Handy–Bessis bounds for the asymmetric double well 0.25x⁶ + x⁴ − 10x³ + 4x²

A particle on the whole line has H = ½p² + V, with V = 0.25x⁶ + x⁴ − 10x³ + 4x² and ħ = m = 1. V has a local minimum of −35.6 at x ≈ 2.26; a local minimum of 0 at x = 0; a local maximum of 0.100 at x ≈ 0.277. Bound the lowest level, E₀.

Bounds, including derived ones, are rounded outwards (lower ones down, upper ones up). Widths come from the printed numbers.

The lowest state has no node, so μₜ = ∫xᵗψ dx are the moments of a positive measure. For a test function h, (H − E)h = R with
  R = −0.5h″ + (0.25x⁶ + x⁴ − 10x³ + 4x² − E)h.
At E = E₀, ∫Rψ dx = 0. Taking h = xᵗ gives
  0.25μₜ₊₆ + μₜ₊₄ − 10μₜ₊₃ + 4μₜ₊₂ − Eμₜ − 0.5t(t − 1)μₜ₋₂ = 0
With μ₀ = 1, in terms of E, μ₁, μ₂, μ₃, μ₄ and μ₅,
  μ₆ = 4E − 16μ₂ + 40μ₃ − 4μ₄
  μ₇ = 4Eμ₁ − 16μ₃ + 40μ₄ − 4μ₅
  μ₈ = 4 − 16E + 64μ₂ + 4Eμ₂ − 160μ₃ + 40μ₅
  μ₉ = 160E + 12μ₁ − 16Eμ₁ − 640μ₂ + 1664μ₃ + 4Eμ₃ − 320μ₄

Their Hankel matrix must be positive. For instance,
  μ₄μ₆ − μ₅² = 4Eμ₄ − 16μ₂μ₄ + 40μ₃μ₄ − 4μ₄² − μ₅² ≥ 0
Where that fails, some h has R > 0, which the integral above forbids at E₀. At E = −33,
  h = x⁴ − 9x³ + 29.6x² − 42.1x + 22.05
  h″ = 12x² − 54x + 59.2
  R = 0.25x¹⁰ − 2.25x⁹ + 8.4x⁸ − 29.525x⁷ + 129.1125x⁶ − 374.1x⁵ + 594.45x⁴ − 685.9x³ + 1059x² − 1362.3x + 698.05
R is positive, with minimum 0.024 at x ≈ 2.27. As h > 0 too, the local energy E + R/h exceeds E, and E₀ > −33 (Barta).
At E = −24,
  h = x⁶ − 13x⁵ + 68x⁴ − 182.5x³ + 264.7x² − 197.55x + 59.9
  h″ = 30x⁴ − 260x³ + 816x² − 1095x + 529.4
  R = 0.25x¹² − 3.25x¹¹ + 18x¹⁰ − 68.625x⁹ + 268.175x⁸ − 963.8875x⁷ + 2400.675x⁶ − 3886.55x⁵ + 4711.2x⁴ − 5639.2x³ + 6184.4x² − 4193.7x + 1172.9
R is positive, with minimum 0.028 at x ≈ 1.78. Here h changes sign at x ≈ 1.64 and 2.85. Kept only where h < 0, so that hR < 0, the test function is a trial state of energy below E, so E₀ < −24.
The table has the best bounds found as more moments are used, each with an exactly checked h. Diagonalization guides the search for E. The interval's width is relative to the first excitation energy, E₁ − E₀ ≈ 10.4.

moments up to | matrix size | E₀ | width | seconds
x⁶ | 4 | ≥ −35.7 | — | 0.01
x⁸ | 5 | ≥ −35.7 | — | 0.02
x¹⁰ | 6 | ≥ −32.3 | — | 0.02
x¹² | 7 | [−32.0, −26.1] | 0.57 | 0.03
x¹⁴ | 8 | [−31.1, −28.6] | 0.24 | 0.03
x¹⁶ | 9 | [−30.38, −29.1] | 0.12 | 0.04
x²⁰ | 11 | [−30.16, −29.88] | 0.027 | 0.06
x²⁴ | 13 | [−30.080, −30.017] | 0.0061 | 0.09
x²⁸ | 15 | [−30.042, −30.027] | 0.0014 | 0.1
x³² | 17 | [−30.0382, −30.0351] | 3.0×10⁻⁴ | 0.2
x⁴⁰ | 21 | [−30.036887, −30.03675] | 1.3×10⁻⁵ | 0.4

Any positive factor may multiply both the measure and the test function, which changes the recursion. With moments up to x²⁰, and factors scaled to the diagonalized state's size:

factor | E₀ | width
exp(−0.02x²) | [−30.16, −29.89] | 0.026
exp(−0.05x²) | [−30.18, −29.91] | 0.026
exp(−0.13x²) | [−30.20, −29.94] | 0.025
exp(−0.002x⁴) | [−30.16, −29.90] | 0.025
exp(−0.005x⁴) | [−30.16, −29.93] | 0.022
exp(−0.013x⁴) | [−30.15, −29.97] | 0.017

With the factor exp(−0.013x⁴),
  R = −0.5h″ + 0.052x³h′ + (0.248648x⁶ + x⁴ − 10x³ + 4.078x² − E)h
  0.248648μₜ₊₆ + μₜ₊₄ − 10μₜ₊₃ + 0.002(26t + 2039)μₜ₊₂ − Eμₜ − 0.5t(t − 1)μₜ₋₂ = 0
At E = −32,
  h = x⁶ − 10x⁵ + 40x⁴ − 84x³ + 104x² − 78.9x + 30.4
  h′ = 6x⁵ − 50x⁴ + 160x³ − 252x² + 208x − 78.9
  h″ = 30x⁴ − 200x³ + 480x² − 504x + 208
  R = 0.248648x¹² − 2.48648x¹¹ + 10.94592x¹⁰ − 40.886432x⁹ + 170.249392x⁸ − 546.9983272x⁷ + 1154.9988992x⁶ − 1794.556x⁵ + 2519.328x⁴ − 3217.857x³ + 3211.9712x² − 2272.8x + 868.8
R is positive, with minimum 0.094 at x ≈ 2.22. Also h > 0, so E₀ > −32.
At E = −29,
  h = x⁸ − 15x⁷ + 96.3x⁶ − 346x⁵ + 763x⁴ − 1062.3x³ + 918.04x² − 454.66x + 100.195
  h′ = 8x⁷ − 105x⁶ + 577.8x⁵ − 1730x⁴ + 3052x³ − 3186.9x² + 1836.08x − 454.66
  h″ = 56x⁶ − 630x⁵ + 2889x⁴ − 6920x³ + 9156x² − 6373.8x + 1836.08
  R = 0.248648x¹⁴ − 3.72972x¹³ + 24.9448024x¹² − 111.032208x¹¹ + 440.512424x¹⁰ − 1639.7687704x⁹ + 4903.02580992x⁸ − 10741.29829968x⁷ + 17600.87128636x⁶ − 23851.8382x⁵ + 29168.53828x⁴ − 30226.3958x³ + 22453.75521x² − 9998.24x + 1987.615
R is positive, with minimum 0.0085 at x ≈ 1.98. Here h changes sign at x ≈ 1.62 and 2.77, so E₀ < −29.

moments up to | E₀ with this factor | width | seconds
x⁶ | ≥ −35.5 | — | 0.01
x⁸ | [−35.1, 60.3] | 9.2 | 0.03
x¹⁰ | [−32.5, −9.2] | 2.2 | 0.03
x¹² | [−31.3, −25.6] | 0.55 | 0.03
x¹⁴ | [−31.1, −29.4] | 0.16 | 0.04
x¹⁶ | [−30.28, −29.4] | 0.085 | 0.05
x²⁰ | [−30.15, −29.97] | 0.017 | 0.07
x²⁴ | [−30.057, −30.018] | 0.0038 | 0.1
x²⁸ | [−30.0393, −30.031] | 8.0×10⁻⁴ | 0.1
x³² | [−30.0379, −30.03639] | 1.5×10⁻⁴ | 0.2
x⁴⁰ | [−30.036858, −30.036805] | 5.1×10⁻⁶ | 0.5

Let E* be the lowest level for V = 0.25x⁶ + x⁴ − 5x³ + 4x². With test functions exp(−0.013x⁴) h,
  R = −0.5h″ + 0.052x³h′ + (0.248648x⁶ + x⁴ − 5x³ + 4.078x² − E)h
  0.248648μₜ₊₆ + μₜ₊₄ − 5μₜ₊₃ + 0.002(26t + 2039)μₜ₊₂ − Eμₜ − 0.5t(t − 1)μₜ₋₂ = 0
  μ₆ = (125000E − 509750μ₂ + 625000μ₃ − 125000μ₄)/31081
  μ₇ = (125000Eμ₁ − 516250μ₃ + 625000μ₄ − 125000μ₅)/31081
At E = 0.4,
  h = x⁶ − 4x⁵ + 6x⁴ − 5x³ − 14x² + 21x + 32
  h′ = 6x⁵ − 20x⁴ + 24x³ − 15x² − 28x + 21
  h″ = 30x⁴ − 80x³ + 72x² − 30x − 28
  R = 0.248648x¹² − 0.994592x¹¹ + 2.491888x¹⁰ − 10.24324x⁹ + 26.908928x⁸ − 47.130392x⁷ + 44.272736x⁶ + 71.43x⁵ − 148.948x⁴ − 31.27x³ + 100.096x² + 6.6x + 1.2
R is positive, with minimum 0.49 at x ≈ 1.37. Also h > 0, so E* > 0.4.
At E = 1.5,
  h = x⁶ − 4x⁵ − 10x⁴ + 40x³ + 50x² − 100x − 80
  h′ = 6x⁵ − 20x⁴ − 40x³ + 120x² + 100x − 100
  h″ = 30x⁴ − 80x³ − 120x² + 240x + 100
  R = 0.248648x¹² − 0.994592x¹¹ − 1.48648x¹⁰ + 0.94592x⁹ + 26.8224x⁸ + 47.7832x⁷ − 214.25184x⁶ − 174.64x⁵ + 629.1x⁴ − 33x³ − 341.24x² + 30x + 70
R is positive, with minimum 14 at x ≈ 0.703. Here h changes sign at x ≈ −0.708 and 1.88, so E* < 1.5.
Moments up to x⁴⁰ put E* in [0.8325212, 0.8325223], and E* − E₀ in [30.8693262, 30.8693803].